A ground-state bootstrap for the XZ chain with second-neighbour bonds

Each site n ∈ ℤ has a spin ½, with Pauli matrices Xₙ, Yₙ, Zₙ, and

H = Σₙ [−XₙXₙ₊₁ − 0.5 ZₙZₙ₊₁ + 2 (XₙXₙ₊₂ + ZₙZₙ₊₂)].

Without a trial state, bound ⟨XₙXₙ₊₂⟩ and the energy per site, e, in every translation-invariant ground state.

Bounds are rounded outwards (lower ones down, upper ones up). Widths and percentages come from the printed bounds.

A ground state is stationary and no local operator A can lower its energy, so ⟨[H, A]⟩ = 0 and ⟨A†[H, A]⟩ ≥ 0. Here

[H, Xₙ] = 2i(−0.5Zₙ₋₁Yₙ − 0.5YₙZₙ₊₁ + 2Zₙ₋₂Yₙ + 2YₙZₙ₊₂),
[H, Yₙ] = 2i(−Xₙ₋₁Zₙ + 0.5Zₙ₋₁Xₙ + 0.5XₙZₙ₊₁ − ZₙXₙ₊₁ + 2Xₙ₋₂Zₙ − 2Zₙ₋₂Xₙ − 2XₙZₙ₊₂ + 2ZₙXₙ₊₂),
[H, Zₙ] = 2i(Xₙ₋₁Yₙ + YₙXₙ₊₁ − 2Xₙ₋₂Yₙ − 2YₙXₙ₊₂).

A semidefinite program over locally translation-invariant density matrices on four spins gives only ⟨XₙXₙ₊₂⟩ ≤ 1. Each line adds one equation, or the real part of one inequality, rescaled and with its strings translated to the origin. It was picked for its gain and brevity, from up to 12 violated ones tried at that step. Its value at the previous optimum and the program's new bound follow. Any last steps that gained almost nothing are left out.
- A = Z₁Z₂: ⟨X₁X₂ − 4X₁X₃⟩ ≥ 0 (was −4.00), and now ⟨XₙXₙ₊₂⟩ ≤ 0.143.
- A = Y₁Y₂ − 2Z₁Z₂: ⟨6X₁X₂ − Z₁Z₂ + 32X₁X₃ + 8Z₁Z₃ + 16X₁X₄⟩ ≤ 0 (was 9.23), and now ⟨XₙXₙ₊₂⟩ ≤ 0.134.
- A = Y₁Y₂ − 3Z₁Z₂: ⟨4X₁X₂ − Z₁Z₂ + 68X₁X₃ + 8Z₁Z₃ + 24X₁X₄⟩ ≤ 0 (was 1.36), and now ⟨XₙXₙ₊₂⟩ ≤ 0.129.

Starting afresh from e ≤ 4.292:
- A = Z₁ − 3iY₁X₂: ⟨32X₁X₂ + 9Z₁Z₂ − 46X₁X₃ − 72Z₁Z₃ + 12X₁X₄⟩ ≥ 6 (was −130.68), and now e ≤ 0.792.
- A = Y₁Y₂ − 3Z₁Z₂: ⟨4X₁X₂ − Z₁Z₂ + 68X₁X₃ + 8Z₁Z₃ + 24X₁X₄⟩ ≤ 0 (was 93.42), and now e ≤ 0.065.
- A = Y₁ − 2Y₂ + 2iZ₁X₂: ⟨28X₁X₂ + 10Y₁Y₂ + 29Z₁Z₂ − 40X₁X₃ − 40Z₁Z₃ + 8X₁X₄ + 16Z₁Z₄⟩ ≥ 8 (was −19.10), and now e ≤ 0.005.
No short condition was found that clearly improves ⟨XₙXₙ₊₂⟩ ≥ −1.

The state may be averaged over complex conjugation and over the Pauli strings that commute with H, which settles many equations. With the remaining ones that fit the window (for single strings A within it), and the inequalities of all A on k adjacent spins, the bounds are as follows. Widths are those of e, relative to the estimate |e| ≈ 2.56556 from the trial state below.

spins | k | equations | ⟨XₙXₙ₊₂⟩ | e | width / |e| | time
3 | 1 | 0 | −1 to 0.334 | −4.001 to 0.001 | 156% | 0.06 s
4 | 2 | 0 | −1 to 0.122 | −4.001 to −0.284 | 145% | 0.09 s
5 | 3 | 6 | −0.958 to −0.049 | −2.850 to −1.140 | 67% | 0.2 s
6 | 4 | 18 | −0.949 to −0.169 | −2.8417 to −1.431 | 55% | 4 s

A matrix-product state of bond dimension 32 has ⟨XₙXₙ₊₂⟩ = −0.5961 and proves e ≤ −2.56556. On six spins:

conditions | ⟨XₙXₙ₊₂⟩
equations only | −0.991 to 0.991
equations, k = 1 | −0.991 to 0.328
equations, k = 2 | −0.991 to 0.115
equations, k = 3 | −0.950 to −0.062
equations, k = 4 | −0.949 to −0.169
e ≤ −2.56556 only | −0.941 to −0.316
equations, k = 4, e ≤ −2.56556 | −0.931 to −0.327

On six spins positivity alone gives e ≥ −2.8467, and commutators raise that to −2.8417, closing about 2% of its gap to −2.56556. Without a trial state, the best bounds are −0.949 ≤ ⟨XₙXₙ₊₂⟩ ≤ −0.169 and −2.8417 ≤ e ≤ −1.431. They come from the first table's row for six spins. The programs' certificates are not printed.